Ground state of 8 particles with the Yukawa repulsion exp(−r)/r on a ring torus

8 identical classical particles lie on the torus (ρ − 1.5)² + z² = 1 (ρ is the distance from the z axis). Each of the 28 pairs adds v = exp(−r)/r, with r the straight-line distance. Enclose the lowest energy E₀ over all configurations.

Bounds are rounded outwards (lower ones down, upper ones up). Gaps come from the printed bounds.

The tangent in r² at r = 3.78 gives v ≥ 0.020467 − 0.00101r² (rounded outwards). All points lie in a ball of squared radius 6.25, so Σ_pairs r² ≤ 400, and E₀ ≥ 0.169. A regular 8-gon at ρ = 2.5 has the distances 1.913, 3.536, 4.619, 5. Unrounded, they give v = 0.0771, 0.00824, 0.00213, 0.00135, so E₀ ≤ 0.706.

The best of 600 numerical descents (point group D4d), with its particles grouped by place on the meridian, and with distances and energies from the unrounded positions:
particles | ρ | z | azimuths φ (°) | nearest r | Σv within
4 | 2.137 | 0.771 | 0 90 180 270 | 2.248 | 0.071031
4 | 2.137 | −0.771 | 45 135 225 315 | 2.248 | 0.071031
Pairs between rows add 0.403101. The total, verified and rounded up, gives E₀ ≤ 0.54517.

Let K(x, x′) = Σ_m K_m(s, s′) cos m(φ − φ′), s being the place on the meridian. If each K_m is a positive semidefinite form in a few functions of s, then Σ_ij K, with i = j included, is a sum of squares. Subtracting it and sharing the one-body terms among the pairs gives E₀ ≥ 28 min [v − 2K(x, x′) + W(x) + W(x′)] with W = −K(x, x)/7. With functions adapted to the trial configuration above, a semidefinite program picks K at sampled positions, and the minimum is then bounded rigorously on small cells that cover all positions. Its dual, the relaxed optimum, is a pair distribution that no configuration need have. The table gives its (uncertified) particle count and mean z in zones cut midway between the rows above. Gaps are relative to 8a|v′(a)| = 1.22, with a = 2.25 the median nearest distance.
functions for m = 0, 1, … | relaxed optimum | lower bound | gap | seconds
3 1 1 | 3.81 at 0.37, 4.19 at −0.35 | 0.358 | 15% | 5.0
4 2 1 1 | 3.98 at 0.45, 4.02 at −0.45 | 0.5009 | 3.6% | 6.2
6 3 3 2 1 | 4 at 0.73, 4 at −0.73 | 0.54442 | 0.061% | 6.8
8 5 5 3 3 2 1 | 4 at 0.77, 4 at −0.77 | 0.54498 | 0.016% | 8.0

A harmonic costs nothing on a thin ring where its own sum vanishes. On the trial's first row of 4, the unrounded angles give Σ_ij cos m(φ − φ′) = 0, 0, 0, 16, 0, 0 for m = 1 to 6. Most of the best kernel's gap of 0.00019 is lost in passing from sampled positions to whole cells.

In all, 0.54498 ≤ E₀ ≤ 0.54517, a gap of 0.016% against the tangent's 31%.